A four-state model of the S–H spin correlation in hydrogen sulfide, bounded by hand

Hydrogen sulfide, H₂S, lies in the yz plane, with z pointing from S along the bisector of its two equal bonds. It has S–H = 1.35 Å and ∠HSH = 92°. Take the Coulomb Hamiltonian Ĥ of 8 electrons (10 more are frozen) in 6 orbitals: 4a₁² 2b₂² 5a₁² 2b₁² of Hartree–Fock (RHF) in cc-pVDZ, and the 2 virtual combinations closest to the STO-3G space. A is the S–H spin correlation, the scalar product of the valence spins on the two atoms, averaged over the 2 such bonds. Atomic orbitals are the valence STO-3G functions, projected on the active orbitals and Löwdin-orthogonalized.

Keep only the RHF determinant Φ and the normalized parts 2b₂ 5a₁ → 3b₂ 6a₁ of ĤΦ, 2b₂² → 3b₂² of AΦ and 5a₁² → 3b₂² of ĤΦ. In that order, rounding defines a finite model. With rows separated by semicolons, the energy above Φ's, in 0.01 Eh, is
H = [0, 10, 9, 6; 10, 130, −3, −8; 9, −3, 124, 4; 6, −8, 4, 111],
and A = −0.3741 + 0.01B, with
B = [0, 11, 19, 0; 11, 16, −11, 0; 19, −11, 0, 0; 0, 0, 0, 23].
Enclose ⟨B⟩ in the lowest eigenvector ψ of H, whose eigenvalue is E₀. Bounds are rounded outwards.

The bounds on s² and 2sΔ, and the second proof's energy U, are rounded up before they are used. Widths and the percentage come from the printed numbers.

Without its first row and column, H has Gershgorin discs that start at 130 − 3 − 8 = 119, 124 − 3 − 4 = 117 and 111 − 8 − 4 = 99. By interlacing, its second eigenvalue is at least β = 99. The discs of B give −30 ≤ B ≤ 38. A trial vector with mean energy U and variance σ² is within an angle of ψ whose sine s obeys s² ≤ σ²/(σ² + (β − U)²). If B has mean b and variance Δ² in it, splitting ψ along and across it gives b − 2sΔ − s²(b + 30) ≤ ⟨B⟩ ≤ b + 2sΔ + s²(38 − b).

Φ itself has U = b = 0, σ² = 10² + 9² + 6² = 217 and Δ² = 11² + 19² = 482. So s² ≤ 217/(217 + 99²) ≈ 0.0217, 2sΔ ≤ 6.47, and ⟨B⟩ lies in [−8, 8].

First-order perturbation theory gives (1, −10/130, −9/124, −6/111), and 20 times that rounds to v = (20, −2, −1, −1). Then v·v = 406, Hv = (−35, −49, 58, 21) and Bv = (−41, 199, 402, −23), so U = −681/406 ≈ −1.6773, σ² = 7431/406 − U² ≈ 15.489, b = −1597/406 ≈ −3.933 and Δ² = 203415/406 − b² ≈ 485.5. So s² ≤ 15.489/(15.489 + 100.677²) ≈ 0.00153, 2sΔ ≤ 1.73, and ⟨B⟩ lies in [−5.8, −2.1].

Correcting each entry but the first by its residual over H_ii − U gives (20, −2 + 52.4/131.7, −1 − 56.3/125.7, −1 − 19.3/112.7), and 5 times that rounds to v = (100, −8, −7, −6). Then v·v = 10149, Hv = (−179, 29, 32, −30) and Bv = (−221, 1049, 1988, −138), so U = −18176/10149 ≈ −1.790915, σ² = 34806/10149 − U² ≈ 0.22212, b = −43580/10149 ≈ −4.294 and Δ² = 5120430/10149 − b² ≈ 486.1. So s² ≤ 0.22212/(0.22212 + 100.791²) ≈ 2.19×10⁻⁵, 2sΔ ≤ 0.207, and ⟨B⟩ lies in [−4.51, −4.08].

A second proof needs no gap. If H + λB − L is positive, its mean in ψ gives λ⟨B⟩ ≥ L − E₀ ≥ L − U, with U = −1.7909 from the last v. Each L is just under the lowest eigenvalue of H + λB, found numerically, at the best of 12 round λ of each sign. For λ = 0.02 and L = −1.8822 that matrix is [1.8822, 10.22, 9.38, 6; 10.22, 132.2022, −3.22, −8; 9.38, −3.22, 125.8822, 4; 6, −8, 4, 113.3422]. Eliminating from the last row up, exactly but shown rounded, leaves [1.56458, 10.6435, 9.16825; 10.6435, 131.63754, −2.93767; 9.16825, −2.93767, 125.74103], then [0.89609, 10.85769; 10.85769, 131.56891], and finally 0.89609 − 10.85769²/131.56891 ≈ 6×10⁻⁵. All pivots are positive, so ⟨B⟩ ≥ (−1.8822 + 1.7909)/0.02 = −4.565.

For λ = −0.02 and L = −1.7067 that matrix is [1.7067, 9.78, 8.62, 6; 9.78, 131.3867, −2.78, −8; 8.62, −2.78, 125.7067, 4; 6, −8, 4, 112.2467]. Eliminating from the last row up, exactly but shown rounded, leaves [1.38598, 10.20763, 8.40619; 10.20763, 130.81653, −2.49491; 8.40619, −2.49491, 125.56416], then [0.82321, 10.37466; 10.37466, 130.76695], and finally 0.82321 − 10.37466²/130.76695 ≈ 0.0001. All pivots are positive, so ⟨B⟩ ≤ (−1.7067 + 1.7909)/(−0.02) = −4.21.

The second proof's interval is 1.2 times narrower than the first proof's best. Together they put ⟨B⟩ in [−4.51, −4.21], and this model's ⟨A⟩ in [−0.4192, −0.4162]. Diagonalization (uncertified) gives E₀ = −1.7928, a second eigenvalue of 108.0 against β = 99, and ⟨B⟩ = −4.389, of whose size the width is 6.8%. With all ¹A₁ states of these orbitals, ⟨A⟩ would be −0.458; the bounds cover neither the truncation nor the rounding.